The order of the low levels of two electrons on charges 3/2, 1/2 and 3/2 (isosceles triangle with apex angle 90°, R = 2.5 bohr)

Two electrons move in the continuum around fixed point charges: X(1) and X(3) are each a distance R from X(2), at an angle of 90°, where R = 2.5. In atomic units Ĥ = h₁ + h₂ + 1/r₁₂, with h = −∇²/2 − (3/2)/r_X(1) − (1/2)/r_X(2) − (3/2)/r_X(3). Energies omit the Coulomb energy among the centres, 2·(3/4)/2.5 + (9/4)/3.536 ≈ 1.236. The point group is C2v, with X(1) at (0, 1.77, −0.25), X(2) at (0, 0, 1.52) and X(3) at (0, −1.77, −0.25). Levels are numbered 1¹A₁, 2¹A₁, … in each sector. How much of their order can be proved?

Bounds are rounded outwards (lower ones down, upper ones up). Gaps come from the printed numbers.

The states of h below −0.319 are counted by the eigenvalues above 1 of its Birman–Schwinger kernel. Expanding that in 1518 Sturmians, with a bound on the rest, shows that eigenvalue number 28 is at most 0.974, so there are only 27: 11×a₁ + 7×b₂ + 6×b₁ + 3×a₂. Gaussian orbitals |i⟩ approximate those, and 5×a₁ + 3×b₁ + 3×b₂ + a₂ more allow for correlation. Bounds on their residuals prove h ≥ Σ eᵢ|i⟩⟨i| − 0.319(1 − P), where P projects on all 39. These are the main ones used below, with their radius about the centre of charge, their mean inverse distance from each kind of centre (which shows where they sit) and their e:

orbital | √⟨r²⟩ | ⟨1/r_X(1)⟩ | ⟨1/r_X(2)⟩ | e
1a₁ | 1.93 | 0.85 | 0.45 | −1.8135
1b₂ | 2.08 | 0.93 | 0.40 | −1.7118
2a₁ | 2.31 | 0.47 | 0.80 | −1.0450
1b₁ | 2.75 | 0.39 | 0.38 | −0.8873
3a₁ | 2.7 | 0.46 | 0.34 | −0.8641
4a₁ | 3.9 | 0.33 | 0.29 | −0.7240
2b₂ | 3.4 | 0.37 | 0.38 | −0.6913
3b₂ | 4.3 | 0.33 | 0.24 | −0.6407

Without repulsion a configuration has its bare energy, the sum of its e. A state with an electron outside P is only known to lie above −1.8135 − 0.319 = −2.1325, a ceiling on every bound from these orbitals. Bazley's projection restores part of the repulsion: by Cauchy–Schwarz, 1/r₁₂ is at least the operator that is (Q r₁₂ Q)⁻¹ on a set Q of configurations and 0 elsewhere, so that replacement lowers every level. Here Q holds all 1521 products, and the true Ĥ in the same space gives upper bounds (31 s). Each gap is relative to the level's distance below the one-electron ion at −1.812.

level | leading configuration (uncertified) | its bare energy | lower | upper | gap
1¹A₁ | (1a₁)² 67% | −1.8135 − 1.8135 = −3.6270 | −3.246 | −3.239 | 0.49%
1³B₂ | 1a₁ 1b₂ 99% | −1.8135 − 1.7118 = −3.5253 | −3.228 | −3.221 | 0.50%
1¹B₂ | 1a₁ 1b₂ 86% | −1.8135 − 1.7118 = −3.5253 | −2.786 | −2.740 | 5.0%
2¹A₁ | (1b₂)² 55% | −1.7118 − 1.7118 = −3.4236 | −2.765 | −2.722 | 4.7%
1³A₁ | 1a₁ 2a₁ 94% | −1.8135 − 1.0450 = −2.8585 | −2.504 | −2.496 | 1.2%
3¹A₁ | 1a₁ 2a₁ 69% | −1.8135 − 1.0450 = −2.8585 | −2.439 | −2.420 | 3.1%
2³B₂ | 1b₂ 2a₁ 92% | −1.7118 − 1.0450 = −2.7568 | −2.410 | −2.402 | 1.4%
1³B₁ | 1a₁ 1b₁ 92% | −1.8135 − 0.8873 = −2.7008 | −2.381 | −2.375 | 1.1%
2¹B₂ | 1b₂ 2a₁ 63% | −1.7118 − 1.0450 = −2.7568 | −2.381 | −2.368 | 2.3%
1¹B₁ | 1a₁ 1b₁ 86% | −1.8135 − 0.8873 = −2.7008 | −2.354 | −2.346 | 1.5%
2³A₁ | 1a₁ 3a₁ 87% | −1.8135 − 0.8641 = −2.6776 | −2.333 | −2.324 | 1.8%
1¹A₂ | 1b₂ 1b₁ 70% | −1.7118 − 0.8873 = −2.5991 | −2.300 | −2.294 | 1.2%
1³A₂ | 1b₂ 1b₁ 76% | −1.7118 − 0.8873 = −2.5991 | −2.292 | −2.286 | 1.3%
3³A₁ | 1a₁ 4a₁ 86% | −1.8135 − 0.7240 = −2.5375 | −2.289 | −2.284 | 1.1%
4¹A₁ | 1a₁ 4a₁ 77% | −1.8135 − 0.7240 = −2.5375 | −2.275 | −2.268 | 1.5%
5¹A₁ | 1a₁ 3a₁ 62% | −1.8135 − 0.8641 = −2.6776 | −2.271 | −2.245 | 6.0%
3³B₂ | 1b₂ 3a₁ 31% | −1.7118 − 0.8641 = −2.5759 | −2.260 | −2.252 | 1.8%
3¹B₂ | 1a₁ 3b₂ 50% | −1.8135 − 0.6407 = −2.4542 | −2.252 | −2.245 | 1.6%
4³B₂ | 1a₁ 3b₂ 36% | −1.8135 − 0.6407 = −2.4542 | −2.236 | −2.230 | 1.4%
4¹B₂ | 1b₂ 3a₁ 26% | −1.7118 − 0.8641 = −2.5759 | −2.201 | −2.178 | 6.3%
5³B₂ | 1a₁ 2b₂ 52% | −1.8135 − 0.6913 = −2.5048 | −2.181 | −2.172 | 2.5%

The same calculation puts every other level at −2.163 or above, so exactly 11·1 + 10·3 = 41 states lie lower, counting each level's spin and spatial degeneracy. The proved order is 1¹A₁ < 1³B₂ < {1¹B₂, 2¹A₁} < 1³A₁ < 3¹A₁ < 2³B₂ < {1³B₁, 2¹B₂} < 1¹B₁ < 2³A₁ < 1¹A₂ < {1³A₂, 3³A₁} < {4¹A₁, 5¹A₁, 3³B₂, 3¹B₂} < 4³B₂ < {4¹B₂, 5³B₂}, with chains of overlapping enclosures in braces. Within braces, 4¹A₁ lies below 3³B₂ and 3¹B₂. Repulsion puts 3³A₁ below 5¹A₁, although 1a₁ 4a₁ starts 0.1401 above 1a₁ 3a₁.

Separate Temple–Lehmann bounds with correlated Gaussians narrow 1¹A₁ to [−3.23956385, −3.23955996], 1³B₂ to [−3.22214726, −3.22213997] and 1¹B₂ to [−2.7461133, −2.7460920].

Where one configuration makes up at least half of both a triplet and a singlet of the same symmetry, the best of these enclosures test Hund's rule. The means are those of the pure configuration in each spin:

configuration | levels | ⟨r₁₂⟩ | ⟨1/r₁₂⟩ | singlet − triplet | lower level
1a₁ 1b₂ | 1³B₂, 1¹B₂ | 3.53, 1.47 | 0.306, 0.927 | [0.47602667, 0.47605526] | triplet
1a₁ 2a₁ | 1³A₁, 3¹A₁ | 2.97, 2.71 | 0.386, 0.500 | [0.057, 0.084] | triplet
1b₂ 2a₁ | 2³B₂, 2¹B₂ | 3.07, 2.83 | 0.379, 0.471 | [0.021, 0.042] | triplet
1a₁ 1b₁ | 1³B₁, 1¹B₁ | 3.26, 3.00 | 0.357, 0.422 | [0.021, 0.035] | triplet
1a₁ 3a₁ | 2³A₁, 5¹A₁ | 3.06, 2.88 | 0.385, 0.482 | [0.053, 0.088] | triplet
1b₂ 1b₁ | 1³A₂, 1¹A₂ | 3.24, 3.20 | 0.361, 0.395 | [−0.014, −0.002] | singlet
1a₁ 4a₁ | 3³A₁, 4¹A₁ | 4.08, 4.01 | 0.288, 0.334 | [0.009, 0.021] | triplet